12 repelling beads joined by 11 springs into a tree

Classical beads a to l move in three dimensions. Each of the springs ab, bc, bk, bl, cd, cg, cj, de, df, gh, gi has the energy r²/2, and each of the 66 pairs of beads adds 1/r², r being their distance. Springs can cross. Enclose the lowest energy E₀.

Bounds are rounded outwards (lower ones down, upper ones up), the best c down, and energies in other dimensions up. Unless stated otherwise, gaps come from the printed bounds.

For any w > 0, 1/r² ≥ m(w) − wr²/2 with m = √(2w), and equality at w = 2/r⁴. Giving each pair a weight w leaves Σ m(w) plus a quadratic form in the positions, with the matrix Ω = L − L(w), where L is the springs' graph Laplacian and L(w) that of the weights. So Ω ⪰ 0 proves E₀ ≥ Σ m(w).

Equal weights. The degrees are 1, 4, 4, 3, 1, 1, 3, 1, 1, 1, 1, 1, and det(λ − L) = λ(λ − 1)⁴(λ² − 4λ + 1)(λ⁵ − 14λ⁴ + 67λ³ − 126λ² + 78λ − 12). Its lowest nonzero root, 0.2283, must cover the eigenvalue 12w of L(w), so w = 0.01902 (rounded down) and E₀ ≥ 12.87.

Paths. There are 11, 18, 21, 16 pairs at graph distances D = 1, 2, 3, 4. Try w = c/D⁴. By Cauchy–Schwarz a pair's r² is at most D times the sum of r² along a shortest path, so it loads each spring there by c/D³, shared equally among such paths. The loads, divided by c, are
bc: 1 + 6/8 + 13/27 + 12/64 = 2.419
cd cg: 1 + 5/8 + 11/27 + 10/64 = 2.1887
cj: 1 + 3/8 + 7/27 = 1.6343
ab bk bl: 1 + 3/8 + 3/27 + 4/64 = 1.5486
de df gh gi: 1 + 2/8 + 3/27 + 5/64 = 1.4392
Loads up to 1 keep Ω ⪰ 0, so c ≈ 0.4134. The unrounded c gives m ≈ 0.9093, 0.2273, 0.1010, 0.0568 and E₀ ≥ 17.12. Testing Ω directly allows c = 0.5596, for 19.92.

Free weights. E is convex in the Gram matrix of the beads, so its minimum in 11 dimensions is easy to find, and its unrounded distances give the best w, here rounded down.
pairs | D | r | w | m | r in 3D
ab bk bl | 1 | 1.370 | 0.566 | 1.0640 | 1.37
bc | 1 | 1.687 | 0.247 | 0.7029 | 1.70
cd cg | 1 | 1.592 | 0.311 | 0.7887 | 1.60
cj | 1 | 1.370 | 0.566 | 1.0640 | 1.36
de df gh gi | 1 | 1.330 | 0.638 | 1.1296 | 1.33
ac ck cl | 2 | 2.646 | 0.0408 | 0.2857 | 2.67–2.68
ak al kl | 2 | 2.066 | 0.109 | 0.4669 | 2.02–2.04
bd bg | 2 | 2.807 | 0.0322 | 0.2538 | 2.85
bj | 2 | 2.419 | 0.0584 | 0.3418 | 2.39
ce cf ch ci | 2 | 2.665 | 0.0396 | 0.2814 | 2.69
dg | 2 | 2.630 | 0.0417 | 0.2888 | 2.61
dj gj | 2 | 2.293 | 0.0723 | 0.3803 | 2.29
ef hi | 2 | 1.996 | 0.126 | 0.5020 | 1.95
ad ag dk dl gk gl | 3 | 3.611 | 0.0117 | 0.1530 | 3.39–4.09
aj jk jl | 3 | 3.230 | 0.0183 | 0.1913 | 2.97–3.67
be bf bh bi | 3 | 3.723 | 0.0104 | 0.1442 | 3.64–3.92
dh di eg fg | 3 | 3.538 | 0.0127 | 0.1594 | 3.42–3.64
ej fj hj ij | 3 | 3.199 | 0.019 | 0.1949 | 2.79–3.61
ae af ah ai ek el fk fl hk hl ik il | 4 | 4.427 | 0.0052 | 0.1020 | 3.86–5.11
eh ei fh fi | 4 | 4.322 | 0.00572 | 0.1070 | 3.80–4.52
Ω has the diagonal 0.113, 1.891, 2.284, 1.206, 0.127, 0.127, 1.206, 0.127, 0.127, 0.1, 0.113, 0.113, and exact elimination finds only the positive pivots 0.113, 0.219, 0.650, 0.819, 0.002, 0.002, 0.116, 0.0009, 0.0007, 0.0008, 0.002. So E₀ ≥ 22.47. Weights of 14 digits (0.02 s) give 22.501, and with the best of 150 descents in 3D,
22.501 ≤ E₀ ≤ 22.591.

Relative to the upper bound, the gap is 43% with equal weights, 24% with paths, 12% with the best c and 0.40% with free weights. The relaxed optimum spans 7 dimensions (numerically), with Σx² = 26.6, 20.2, 3.13, 2.13, 2.13, 1.99, 1.99 along its principal axes. The trial has Σx² = 28.3, 22.3, 8.73. Of the gap, from unrounded values, 0.7% is the quadratic form Ω, and the tangents lose 99.3%, led by the rows of ae (30.5%), ej (29.6%) and ad (14.3%). The best energies found in 1D (38.034) and in 2D (23.320) obey the same bound.